An acceptor in a cubic valence band

The Luttinger parameters are γ₁ = 1, γ₂ = 0.3 and γ₃ = 0.1. With spin-3/2 matrices J, in effective atomic units, H = 0.875p² − 0.3Σ_a p_a²J_a² − 0.1Σ_(a<b) p_ap_b(J_aJ_b + J_bJ_a) − 1/r. Enclose E, the lowest level with F_z = L_z + J_z ≡ 1/2 mod 4 and odd parity, in the 3D continuum.

Bounds, including intermediate ones, are rounded outwards (lower ones down, upper ones up); even an exact value may get a small safety margin. Gaps and percentages come from the printed numbers.

The bands' inverse masses are 0.4 and 1.6 along [001], and 0.8 and 1.2 along [111]. The kinetic energy is ½p·Gp for a 12×12 matrix G, whose symmetric choice has eigenvalues 0.2315 (×4), 0.7 (×2), 1.468 (×4) and 1.9 (×2). The momenta commute, so 0.2iε_abc J_c can be added to G_ab for free, which makes them 0.4 (×6), 1.2 (×4) and 2.4 (×2).

The kinetic energy is at least 0.1995p², and the sector's lowest Coulomb level has n = 2, so E ≥ −1/(2·0.399·2²) ≥ −0.3133. From above, the trial function r e^(−λr) with nℓ, m, spin = 2p, 1, −1/2 has ⟨H⟩ = 0.44λ² − 0.5λ, and λ = 0.57 gives E ≤ −0.1420.

To prove E ≥ ε, show that H − ε has no negative eigenvalue. For a share t of the kinetic energy, write H − ε = [t(p² + λ²)/2 − 1/r] + W. The bracket is diagonal in the Sturmians, which are Coulomb functions with the common exponent λ and ⟨1/r⟩ = 1. Its entries are tλn − 1, with n = radial nodes + ℓ + 1, so only the first few are negative. W is a sum of squares ‖Xψ‖². Projecting each Xψ on a few Sturmians can only lower it, and leaves a finite matrix (Bazley–Fox).

Now every square is projected on n ≤ N + 1 and ℓ ≤ max ℓ + 1. The upper bound is Rayleigh–Ritz's on n ≤ N, with its own λ, and both are checked in interval arithmetic.
N | max ℓ | functions | λ | t | lower | upper | gap/binding | seconds, given λ
2 | 1 | 3 | 1.1 | 0.36 | −0.222 | −0.180 | 0.21 | 0.1
3 | 2 | 6 | 1 | 0.39 | −0.218 | −0.180 | 0.19 | 0.1
4 | 3 | 16 | 1.2 | 0.28 | −0.2041 | −0.1995 | 0.023 | 0.1
6 | 5 | 47 | 1.2 | 0.28 | −0.20221 | −0.20153 | 0.0034 | 0.2
8 | 6 | 89 | 1.5 | 0.17 | −0.20194 | −0.20167 | 0.0013 | 0.2
11 | 7 | 212 | 1.5 | 0.17 | −0.201821 | −0.201787 | 1.7e-4 | 0.4
15 | 8 | 356 | 1.5 | 0.17 | −0.2018089 | −0.2017927 | 8.0e-5 | 0.7
19 | 9 | 690 | 2 | 0.1 | −0.2018020 | −0.2018007 | 6.4e-6 | 2
The binding energy obeys 0.2018007 ≤ −E ≤ 0.2018020, and relative gaps use its lower end. The earlier lower bound falls short of the best upper one by 55% (G's least eigenvalue).

At N = 11 and ε = −0.201821, W = ½p·(G − 0.17)p + 0.010571.

Keeping only the lowest angular momenta, at N = 11 and the same λ, with t searched afresh:
max ℓ | its weight in ψ at N = 19 (uncertified) | lower | upper
1 | 0.9428 | −0.226 | −0.180
3 | 0.0533 | −0.2031 | −0.2000
5 | 0.0037 | −0.201899 | −0.20168

The best Ritz function's moments (uncertified), with the first trial's in brackets, are ⟨1/r⟩ ≈ 0.404 (0.285), ⟨r⟩ ≈ 3.13 (4.39), ⟨p²⟩ ≈ 0.702 (0.325), ⟨J_z⟩ ≈ 0.104 (−0.500) and ⟨J_z²⟩ ≈ 0.854 (0.250).

Other levels, bounded the same way:
sector | level | lower | upper | level − E ≥ | ≤
F_z ≡ 3/2 mod 4, even | 1 | −0.59581 | −0.59548 | −0.39401 | −0.39367
F_z ≡ 1/2 mod 4, even | 1 | −0.59581 | −0.59548 | −0.39401 | −0.39367
F_z ≡ 3/2 mod 4, odd | 1 | −0.20181 | −0.20179 | −0.00001 | 0.00002

Varying a factor on γ₂ and γ₃:
factor | binding at least | at most
0.3 | 0.13876 | 0.13877
0.6 | 0.15843 | 0.15845
0.9 | 0.18816 | 0.18818
1 | 0.20180 | 0.20181